Four bosons in a double well, in one dimension

Four bosons (ħ = m = 1) move in the continuum on the whole line, in the potential v(x) = −6 exp(−(x + 1.5)²) − 6.5 exp(−(x − 1.5)²). They have the Rydberg-dressed repulsion w(r) = 0.5/[1 + (r/2)⁶]. E is the lowest level, and E′ the second level.

Bounds, including those on v and orbital energies, are rounded outwards (lower ones down, upper ones up). Gaps come from the printed numbers.

Cutting the line at ±5 with Neumann conditions can only lower E, and v ≥ −0.001 outside. With one, two, three or four particles out there, their repulsion dropped and the rest bounded as below, the energy is at least −13.623 − 0.001 = −13.624, −9.309 − 2 × 0.001 = −9.311, −4.895 − 3 × 0.001 = −4.898 or −4 × 0.001 = −0.004. So a lower bound for |x| < 5 holds on the whole line, up to −13.624.

Inside the cuts, orbitals 1 to 4 have energies of at least −4.895, −4.466, −2.215, −1.789. Dropping w gives E ≥ −4 × 4.895 = −19.580.

A preliminary trial state gives E ≤ −17.48. Bazley's inequality w ≥ P[P(w + c)⁻¹P]⁻¹P − c holds for any projection P and shift c > 0. If P keeps the orbital products with energy under the cutoff −17.48 + 6c, all others stay at or above −17.48, and a finite matrix gives the bound. Projected singly, the pairs in the orbitals (1,1,1,1), even or odd under exchange, would trade means for harmonic means:
pair | number | ⟨w⟩ | 1/⟨1/(w + 0.15)⟩ − 0.15
(1,1) even | 6 | 0.495 | 0.492
First order is about −19.580 + 6 × 0.495 ≈ −16.610. The cutoff −16.58 keeps six states and gives −17.531. The best trial state's main configurations in the first eight orbitals have these uncertified weights.
orbitals | energy | in that matrix's lowest state | in the best trial state
(1,1,1,2) | −3 × 4.895 − 4.466 = −19.151 | 0.3205 | 0.5693
(1,1,2,2) | −2 × 4.895 − 2 × 4.466 = −18.722 | 0.6751 | 0.4211
(1,1,1,1) | −4 × 4.895 = −19.580 | 0.0018 | 0.0036
(1,1,2,3) | −2 × 4.895 − 4.466 − 2.215 = −16.471 | left out | 0.0017
(1,1,1,4) | −3 × 4.895 − 1.789 = −16.474 | left out | 0.0011
(1,2,2,2) | −4.895 − 3 × 4.466 = −18.293 | 0.0021 | 0.0010
(1,2,2,3) | −4.895 − 2 × 4.466 − 2.215 = −16.042 | left out | 0.0009
all others | – | 0.0005 | 0.0013

Rayleigh–Ritz with walls at ±5 gives upper bounds, and gaps are relative to w's effect, 2.10.
c | cutoff | Neumann states | lower | upper | gap | time
0.15 | −16.58 | 6 | −17.531 | −17.469 | 3.0% | 40 ms
0.5 | −14.48 | 16 | −17.4900 | −17.4822 | 0.37% | 50 ms
1 | −11.48 | 56 | −17.48358 | −17.48271 | 0.041% | 80 ms
2 | −5.48 | 311 | −17.482934 | −17.482852 | 0.0039% | 0.17 s
3 | 0.52 | 1007 | −17.4828720 | −17.4828619 | 0.00048% | 0.58 s
So −17.4828720 ≤ E ≤ −17.4828619. Removing particles in turn leaves three particles in [−13.62212, −13.62210], costing 3.8607419 to 3.8607720, then two particles in [−9.30829, −9.30828], costing 4.31381 to 4.31384, then one particle in [−4.89411, −4.89410], costing 4.41417 to 4.41419.

The same method encloses the other states.
state | bound without w (inside the cuts) | main orbitals and weight | lower | upper | minus E
second level | −19.151 | (1,1,2,2), 57% | −17.431715 | −17.431704 | [0.0511469, 0.0511680]
third level | −18.722 | (1,1,1,1), 99% | −16.6037885 | −16.6037797 | [0.8790734, 0.8790923]

Other repulsions give:
w | E | E′ − E
0.05/[1 + (r/2)⁶] | [−19.27981, −19.27979] | [0.30235, 0.30238]
0.125/[1 + (r/2)⁶] | [−18.83731, −18.83729] | [0.11746, 0.11750]
0.25/[1 + (r/2)⁶] | [−18.30535, −18.30531] | [0.21715, 0.21721]
0.75/[1 + (r/2)⁶] | [−16.83813, −16.83798] | [0.22046, 0.22072]